Casimir inequalities for a spin-½ Heisenberg strip with four sites, two squares, one octagon and one pendant spin per cell

Each cell n ∈ ℤ has spins aₙ, bₙ, cₙ and dₙ of length ½ (ħ = 1), and

H = Σₙ [aₙ·bₙ + bₙ·cₙ + aₙ·aₙ₊₁ + cₙ·cₙ₊₁ + bₙ·dₙ + bₙ·bₙ₊₁].

Bound the ground-state energy per cell, e, in exact rationals by adding angular momenta.

Bounds and percentage ranges are rounded outwards (lower ends down, upper ends up), but a fraction's decimal after ≈ is rounded to the nearest. The gap and percentages come from the printed bounds.

Averaged over n, let x = ⟨aₙ·bₙ + bₙ·cₙ⟩/2, y = ⟨aₙ·aₙ₊₁ + cₙ·cₙ₊₁⟩/2, z = ⟨bₙ·dₙ⟩ and u = ⟨bₙ·bₙ₊₁⟩, so that e = 2x + 2y + z + u. A block here is two groups of spins, with one coupling inside each and one between them. The pairs in a group of total length A add up to [A(A + 1) − Σs(s + 1)]/2, and groups of lengths A ≥ B have a scalar product in [−B(A + 1), AB]. A block's lowest level, averaged over its images under the lattice's symmetries, is a linear inequality on the means, and a linear program combines these.

Single bonds give x ≥ −3/4, y ≥ −3/4, z ≥ −3/4 and u ≥ −3/4, so e ≥ −3/2 − 3/2 − 3/4 − 3/4 = −9/2 = −4.5.

Blocks of three spins:
- b₁·(a₁ + c₁) ≥ −½×(1 + 1), so x ≥ −1/2 (the last optimum had −3/4).
- b₁·(c₁ + d₁) ≥ −½×(1 + 1), so x + z ≥ −1 (was −3/2).
- a₂·(a₁ + a₃) ≥ −½×(1 + 1), so y ≥ −1/2 (was −3/4).
- b₂·(b₁ + b₃) ≥ −½×(1 + 1), so u ≥ −1/2 (was −3/4).
Then e = x + (x + z) + 2y + u ≥ −1/2 − 1 − 1 − 1/2 = −3. An optimal point is x = −1/2, y = −1/2, z = −1/2, u = −1/2.

Blocks of four spins:
- a₂·(a₁ + b₂ + a₃) ≥ −½×(3/2 + 1), so x + 2y ≥ −5/4 (was −3/2).
- b₁·(a₁ + c₁ + d₁) ≥ −½×(3/2 + 1), so 2x + z ≥ −5/4 (was −3/2).
- b₂·(b₁ + d₂ + b₃) ≥ −½×(3/2 + 1), so z + 2u ≥ −5/4 (was −3/2).
Then e = (x + 2y) + (1/2)(2x + z) + (1/2)(z + 2u) ≥ −5/4 − 5/8 − 5/8 = −5/2 = −2.5. An optimal point is x = −1/4, y = −1/2, z = −3/4, u = −1/4. Such blocks of five or six gain nothing in x, y, z and u alone.

All two-group blocks of up to six among nine consecutive spins (ordered a₁, b₁, c₁, d₁, a₂, …), with 18 unknowns, stay at −5/2.

From above, take products of blocks in which two groups at full length are coupled to their least total spin. The projection theorem gives the moments, and a bond between blocks has their product. Periods of 1 and 2 cells were searched.
- Single spins, repeated every two cells: point a₁, c₁, d₁, b₂ up and b₁, a₂, c₂, d₂ down. Then x = −1/4, y = −1/4, z = −1/4 and u = −1/4, so e ≤ −3/2 = −1.5.
- Pairs: nothing lower was found.
- Up to five spins, repeated every two cells: couple a₁ + c₁ + d₁ (spin 3/2) with b₁ to total spin 1, pointing up, so that, for example, ⟨a₁·b₁⟩ = −5/12, ⟨aᶻ₁⟩ = 5/12 and ⟨bᶻ₁⟩ = −1/4; likewise a₂ + c₂ + d₂ with b₂, pointing down. Then x = −5/12, y = −25/144, z = −5/12 and u = −1/16, so e ≤ −239/144 ≈ −1.6597.

Numerically, locally translation-invariant density matrices on 11 spins certify e ≥ −2.204 (1 s for the best cluster tried), and a matrix-product state of bond dimension 32 certifies e ≤ −2.096 (1 s). The gap between the rational bounds −5/2 and −239/144 is 0.840, about 40% of |e| ≈ 2.096. By the numerical bounds, the rational lower bound's own error is 35 to 49% of that gap.

The matrix-product state has x = −0.3084, y = −0.3861, z = −0.4509 and u = −0.2561 (uncertified). Its excess over −5/2, which includes its own error, is the sum of each inequality's slack times its multiplier:

inequality | slack | multiplier | product
x + 2y ≥ −5/4 | 0.1694 | 1 | 0.1694
2x + z ≥ −5/4 | 0.1823 | 1/2 | 0.0912
z + 2u ≥ −5/4 | 0.2869 | 1/2 | 0.1435

These products, from the rounded means, add up to 0.4041.

With coupling J on the u bonds, e = 2x + 2y + z + Ju. Other blocks then matter too:
- b₁·(a₁ + c₁ + d₁ + b₂) ≥ −½×(2 + 1), so 2x + z + u ≥ −3/2.
- b₂·(b₁ + a₂ + d₂ + b₃) ≥ −½×(2 + 1), so x + z + 2u ≥ −3/2.

J | optimal x, y, z, u | e ≥
0 to 2 | −1/4, −1/2, −3/4, −1/4 | −9/4 − (1/4)J
2 to 4 | −1/4, −1/2, −1/4, −1/2 | −7/4 − (1/2)J